Adsorbed layer on the centred rectangular lattice, with a hard core, V₃ and V₄

The infinite centred rectangular lattice consists of the integer points (x, y) with x + y even, with metric R² = x² + 2y². Each site has an occupation n = 0 or 1, and H = Σ V nᵢnⱼ, counting each pair once, with couplings labelled by symmetry class. No two particles may form a pair of class 1. The particles model adatoms on the long-bridge sites of a bcc(110) face, ignoring any lower symmetry of the substrate.

class | R² | example | pairs per site
1 | 3 | (0,0) to (1,1) | 2
3 | 8 | (0,0) to (0,2) | 1
4 | 11 | (0,0) to (3,1) | 2

Bound the least energy per site E₀ at each coverage θ from 0 to close packing, for (V₃, V₄) = (2, −1), (3, −2) and (1, −1).

With spatial averages θ = ⟨n⟩ and P = ⟨nᵢnⱼ⟩, the energy per site is E = V₃P₃ + 2V₄P₄. An inequality that holds in every state of a small cluster can be averaged over all the cluster's symmetry images. That makes it a linear constraint on these moments in any configuration, periodic or not. Below, a, b, c, … are the values on a cluster's sites, in order, and brackets give the classes of their pairs. Coexisting domains of two structures attain the chord between their points (θ, E). Kanamori's method proves a chord to be E₀ by writing E minus the chord as a sum of nonnegative terms.

For (2, −1), E = 2P₃ − 2P₄. A search of periodic cells suggests these structures, with moments (θ, P₃, P₄):
I: the empty lattice; (0, 0, 0); E = 0
II: particles only where 3x − y ≡ 0 mod 8 (4-site cell); (1/4, 0, 1/8); E = −1/4
III: particles only where y ≡ 0 mod 3 (3-site cell); (1/3, 0, 0); E = 0
IV: particles only where x ≡ 0 mod 2 (2-site cell); (1/2, 1/2, 0); E = 1

On the triangle a (0,0), b (3,1), c (0,2) [ac in class 3; ab, bc in 4], the integer N = a−b+c has ⟨N⟩ = θ and ⟨N²⟩ = 3θ + 2P₃ − 4P₄, so N(N−1) ≥ 0 gives L₁ = θ + P₃ − 2P₄ ≥ 0.
Chord I–II is exact, as E + θ = L₁ + P₃ ≥ 0.
On the 5-site cluster a (1,−1), b (−2,0), c (0,0), d (2,0), e (1,1) [ac, ad, ce, de excluded; bc, cd in a further class 2, with R² = 4; ae in 3; ab, be in 4], L₂ = ⟨ae(1−b) + (1−a)(1−c)(1−d)(1−e) + b(1−a)(1−c)(1−e)⟩ = 1 − 3θ + 2P₃ − 2P₄ ≥ 0.
Chord II–III is exact, as E − (3θ − 1) = L₂ ≥ 0.
On a (0,0), b (2,0), c (−1,1), d (1,1), e (0,2) [ac, ad, bd, ce, de excluded; ae in 3; bc in 4], L₃ = ⟨c(1−b)(1−d) + (1−a)(1−c)(1−d)(1−e)⟩ = 1 − 3θ + P₃ − P₄ ≥ 0.
Chord III–IV is exact, as E − (6θ − 2) = 2L₃ ≥ 0.
On (0,0), (0,2) [in class 3], L₄ = ⟨b(1−a)⟩ = θ − P₃ ≥ 0.
Also 1/2 − θ = (1/2)L₃ + (1/2)L₄ + (1/2)P₄, so IV is close-packed.

So at chemical potential μ the ground state has θ = 1/4 for −1 < μ < 3 and θ = 1/3 for 3 < μ < 6. A linear program at fixed θ also bounds E₀, starting from the range that the one-site moment leaves each term alone (Fréchet's inequalities). The table gives its bound at the θ of II, III and IV as larger clusters are admitted, and the worst gap there, relative to |E| = 1 of IV.

θ | 1/4 | 1/3 | 1/2 | gap
each term alone (Fréchet) | −1/2 | −2/3 | −1 | 200%
plus L on ≤ 3 sites | −1/4 | −1/3 | −1/2 | 150%
plus L on ≤ 5 sites | −1/4 | 0 | 1 | 0

For (3, −2), E = 3P₃ − 4P₄. The candidates are:
I: θ = 0, E = 0
II: θ = 1/4, E = −1/2
V: particles only where x ≡ 0 mod 3 (3-site cell); (1/3, 1/3, 1/3); E = −1/3
IV: θ = 1/2, E = 3/2

Chord I–II is exact, as E + 2θ = 2L₁ + P₃ ≥ 0.
Chord II–V is exact, as E − (2θ − 1) = L₁ + L₂ ≥ 0.
Chord V–IV is exact, as E − (11θ − 4) = 4L₃ + L₄ ≥ 0.
So θ = 1/4 for −2 < μ < 2 and θ = 1/3 for 2 < μ < 11. At θ = 1/2 the linear program's bound, with Fréchet's inequalities always kept, drops from 3/2 to 1/2 without L₃. No other single L matters there.

For (1, −1), E = P₃ − 2P₄. The candidates are:
I: θ = 0, E = 0
V: θ = 1/3, E = −1/3
IV: θ = 1/2, E = 1/2

Chord I–V is exact, as E + θ = L₁ ≥ 0.
Chord V–IV is exact, as E − (5θ − 2) = 2L₃ + L₄ ≥ 0.
So θ = 1/3 for −1 < μ < 5. At θ = 1/2 the linear program's bound drops from 1/2 to 0 without L₃. No other single L matters there.

The searches whose results were kept took 0.04 s, with candidate clusters and inequalities already listed.